The saturation field of a Heisenberg magnet on an open chain of four sites

Site i has spin sᵢ and spin vector Sᵢ (ħ = 1). When −BΣᵢ Sᵢᶻ is added, the fully polarized state is a ground state exactly when B ≥ B*. Enclose B* for
  (a) H = S₁·S₂ + S₂·S₃ + S₃·S₄, with all spins 1/2
  (b) H = S₁·S₂ + S₂·S₃ + S₃·S₄, with all spins 3/2
  (c) H = 3S₁·S₂ + S₂·S₃ + 3S₃·S₄, with all spins 1/2

Bounds are rounded outwards (lower ones down, upper ones up). Percentages come from the rounded numbers as printed.

(a) Put nᵢ = sᵢ − Sᵢᶻ ≥ 0 and let J be the couplings. Counted from the polarized state, the energy is Σ Jnᵢnⱼ + Σ (B − Σⱼ Jsⱼ)nᵢ plus the transverse exchange. With |A|² = A†A, that exchange is the cross part of W/2, where
  W = (1/10)|5S₁⁺ + 2S₂⁺|² + (1/10)|2S₃⁺ + 5S₄⁺|² + (1/110)|11S₂⁺ + 10S₃⁺|² + (21/110)|S₃⁺|².
The rest of W is Σ κᵢSᵢ⁻Sᵢ⁺, and Sᵢ⁻Sᵢ⁺ = nᵢ(2sᵢ + 1 − nᵢ) ≤ 2sᵢnᵢ. Both W and Σ Jnᵢnⱼ are nonnegative and can be dropped. So no number of flips lowers the energy once B ≥ Σⱼ Jsⱼ + κᵢsᵢ at every site:
site | Σⱼ Jsⱼ | κᵢ | field
1 | 1/2 | 5/2 | 7/4
2 | 1 | 2/5 + 11/10 = 3/2 | 7/4
3 | 1 | 2/5 + 10/11 + 21/110 = 3/2 | 7/4
4 | 1/2 | 5/2 | 7/4
So B* ≤ 7/4.

One magnon, made by Σ uᵢSᵢ⁻, lowers the energy if B < Σ Jsᵢsⱼ(uᵢ − uⱼ)²/Σ sᵢuᵢ². With u = (−1, 2, −2, 1),
  B* ≥ [(1/2)·3² + (1/4)·4²]/[1² + 2²] = 17/10 = 1.7.

Hence 1.7 ≤ B* ≤ 1.75, a gap of 2.9% of the lower bound. Numerically (uncertified) B* ≈ 1.7071, so the upper bound has 86% of the slack.

(b) Now
  W = (1/10)|5S₁⁺ + 2S₂⁺|² + (1/10)|2S₃⁺ + 5S₄⁺|² + (1/110)|11S₂⁺ + 10S₃⁺|² + (21/110)|S₃⁺|².
It is enough that B reach these fields:
site | Σⱼ Jsⱼ | κᵢ | field
1 | 3/2 | 5/2 | 21/4
2 | 3 | 2/5 + 11/10 = 3/2 | 21/4
3 | 3 | 2/5 + 10/11 + 21/110 = 3/2 | 21/4
4 | 3/2 | 5/2 | 21/4
So B* ≤ 21/4.

With u = (−2, 5, −5, 2),
  B* ≥ [(9/2)·7² + (9/4)·10²]/[3·2² + 3·5²] = 297/58 ≥ 5.1206.

Hence 5.1206 ≤ B* ≤ 5.25, a gap of 2.5% of the lower bound. Numerically B* ≈ 5.1213, so the upper bound has over 99% of the slack.

(c) Now
  W = (1/2)|3S₁⁺ + 2S₂⁺|² + (1/6)|3S₂⁺ + 2S₃⁺|² + (1/2)|2S₃⁺ + 3S₄⁺|² + (5/6)|S₃⁺|².
It is enough that B reach these fields:
site | Σⱼ Jsⱼ | κᵢ | field
1 | 3/2 | 9/2 | 15/4
2 | 2 | 2 + 3/2 = 7/2 | 15/4
3 | 2 | 2/3 + 2 + 5/6 = 7/2 | 15/4
4 | 3/2 | 9/2 | 15/4
So B* ≤ 15/4.

With u = (−2, 3, −3, 2),
  B* ≥ [(3/2)·5² + (1/4)·6²]/[2² + 3²] = 93/26 ≥ 3.5769.

Hence 3.5769 ≤ B* ≤ 3.75, a gap of 4.8% of the lower bound. Numerically B* ≈ 3.5811, so the upper bound has 98% of the slack.